Three to six bosons with a Morse potential: energy bounds

N bosons move in the three-dimensional continuum at zero total momentum, with H = Σpᵢ²/2m + Σv(rᵢⱼ) and
v(r) = 4 exp(−2r) − 3 exp(−r).
Units are ħ = m = 1. Bound the ground-state energy E for N = 3 to 6, and decide which clusters are stable.

Bounds and ranges are rounded outwards (lower ends down, upper ends up), with pair levels rounded down, and ⟨h⟩ and its terms up. Percentages come from the printed numbers, and those after ≤ are rounded up.

Pair bounds. E is at least the number of pairs times the lowest level of h = −a∇² + v. Dropping each pair's overall motion gives a = 1/(N − 1); the Hall–Post identity Σ(pᵢ − pⱼ)² = NΣpᵢ² − (Σpᵢ)² drops nothing and gives a = 2/N. From above, exp(−Σrᵢⱼ²/2Ns) gives each pair ⟨h⟩ = 3a/4s + ⟨v⟩. Percentages are gaps to the best upper bound, relative to its size.

N = 3. With a = 0.5, E ≥ 3 × (−0.1176) = −0.3528 (69%); with a ≈ 0.6667, E ≥ 3 × (−0.0735) = −0.2205 (5.6%, 0.02 s). At s = 3.06, E ≤ 3 × (0.1634 − 0.2240) = −0.1818; a function of Σrᵢⱼ² reaches −0.2033.

N = 4. With a ≈ 0.3333, E ≥ 6 × (−0.1821) = −1.0926 (60%); with a = 0.5, E ≥ 6 × (−0.1176) = −0.7056 (3.4%, <0.01 s). At s = 2.19, E ≤ 6 × (0.1713 − 0.2803) = −0.6540; a function of Σrᵢⱼ² reaches −0.6734.

N = 5. With a = 0.25, E ≥ 10 × (−0.2263) = −2.2630 (51%); with a = 0.4, E ≥ 10 × (−0.1532) = −1.5320 (2.2%, 0.02 s). At s = 1.78, E ≤ 10 × (0.1686 − 0.3157) = −1.4710; a function of Σrᵢⱼ² reaches −1.4873.

N = 6. With a = 0.2, E ≥ 15 × (−0.2584) = −3.8760 (44%); with a ≈ 0.3333, E ≥ 15 × (−0.1821) = −2.7315 (1.5%, 0.02 s). At s = 1.53, E ≤ 15 × (0.1634 − 0.3409) = −2.6625; a function of Σrᵢⱼ² reaches −2.6754.

Upper bounds from sums of K Gaussians exp(−Σcᵢⱼrᵢⱼ²), symmetrized as needed:
system | K | E ≤ | gap to the best lower bound | time
N = 3 | 1 | −0.1819 | 18% | 0.02 s
N = 3 | 4 | −0.2087 | 5.6% | 0.2 s
N = 3 | 12 | −0.2089 | 5.6% | 0.8 s
N = 3 | 32 | −0.2089 | 5.6% | 4.0 s
N = 4 | 1 | −0.6548 | 7.4% | 0.01 s
N = 4 | 4 | −0.6824 | 3.4% | 0.4 s
N = 4 | 10 | −0.6825 | 3.4% | 3.1 s
N = 4 | 24 | −0.6825 | 3.4% | 18 s
N = 5 | 1 | −1.471 | 4.1% | 0.06 s
N = 5 | 2 | −1.495 | 2.5% | 1.2 s
N = 5 | 6 | −1.499 | 2.2% | 12 s
N = 5 | 14 | −1.499 | 2.2% | 57 s
N = 6 | 1 | −2.663 | 2.5% | 0.4 s
N = 6 | 2 | −2.684 | 1.8% | 8.6 s
N = 6 | 4 | −2.690 | 1.5% | 47 s
N = 6 | 7 | −2.690 | 1.5% | 154 s
Temple's inequality is not used, as it needs ⟨H²⟩, which for this potential and these states was not available in closed form.

Uncertified moments, in h's lowest level / in the last trial state:
N | ⟨T⟩ | rms r | R: probability of r < R
3 | 0.4372 / 0.4518 | 3.537 / 3.346 | 1.3: 0.107 / 0.103; 2.7: 0.493 / 0.494; 6.4: 0.950 / 0.969
4 | 0.9494 / 0.9825 | 2.813 / 2.683 | 1.1: 0.101 / 0.098; 2.3: 0.510 / 0.509; 4.9: 0.949 / 0.969
5 | 1.599 / 1.644 | 2.456 / 2.369 | 1: 0.099 / 0.098; 2: 0.487 / 0.482; 4.2: 0.949 / 0.967
6 | 2.361 / 2.411 | 2.237 / 2.177 | 0.94: 0.099 / 0.100; 1.9: 0.509 / 0.503; 3.8: 0.951 / 0.966
Dividing ⟨h⟩'s excess by h's even-parity gap bounds the chance that a pair is outside that level: (−0.06963 + 0.0735)/0.0735 ≤ 5.3% for N = 3, (−0.11375 + 0.1176)/0.1176 ≤ 3.3% for N = 4, (−0.14990 + 0.1532)/0.1532 ≤ 2.2% for N = 5 and (−0.17933 + 0.1821)/0.1821 ≤ 1.6% for N = 6.

Results. Two particles have energy in [−0.022461, −0.022460]. For N = 3, −0.2205 ≤ E ≤ −0.2089: it is 0.186 to 0.199 below its lowest break-up threshold. For N = 4, −0.7056 ≤ E ≤ −0.6825: it is 0.462 to 0.497 below its lowest break-up threshold. For N = 5, −1.5320 ≤ E ≤ −1.499: it is 0.793 to 0.850 below its lowest break-up threshold. For N = 6, −2.7315 ≤ E ≤ −2.690: it is 1.158 to 1.233 below its lowest break-up threshold.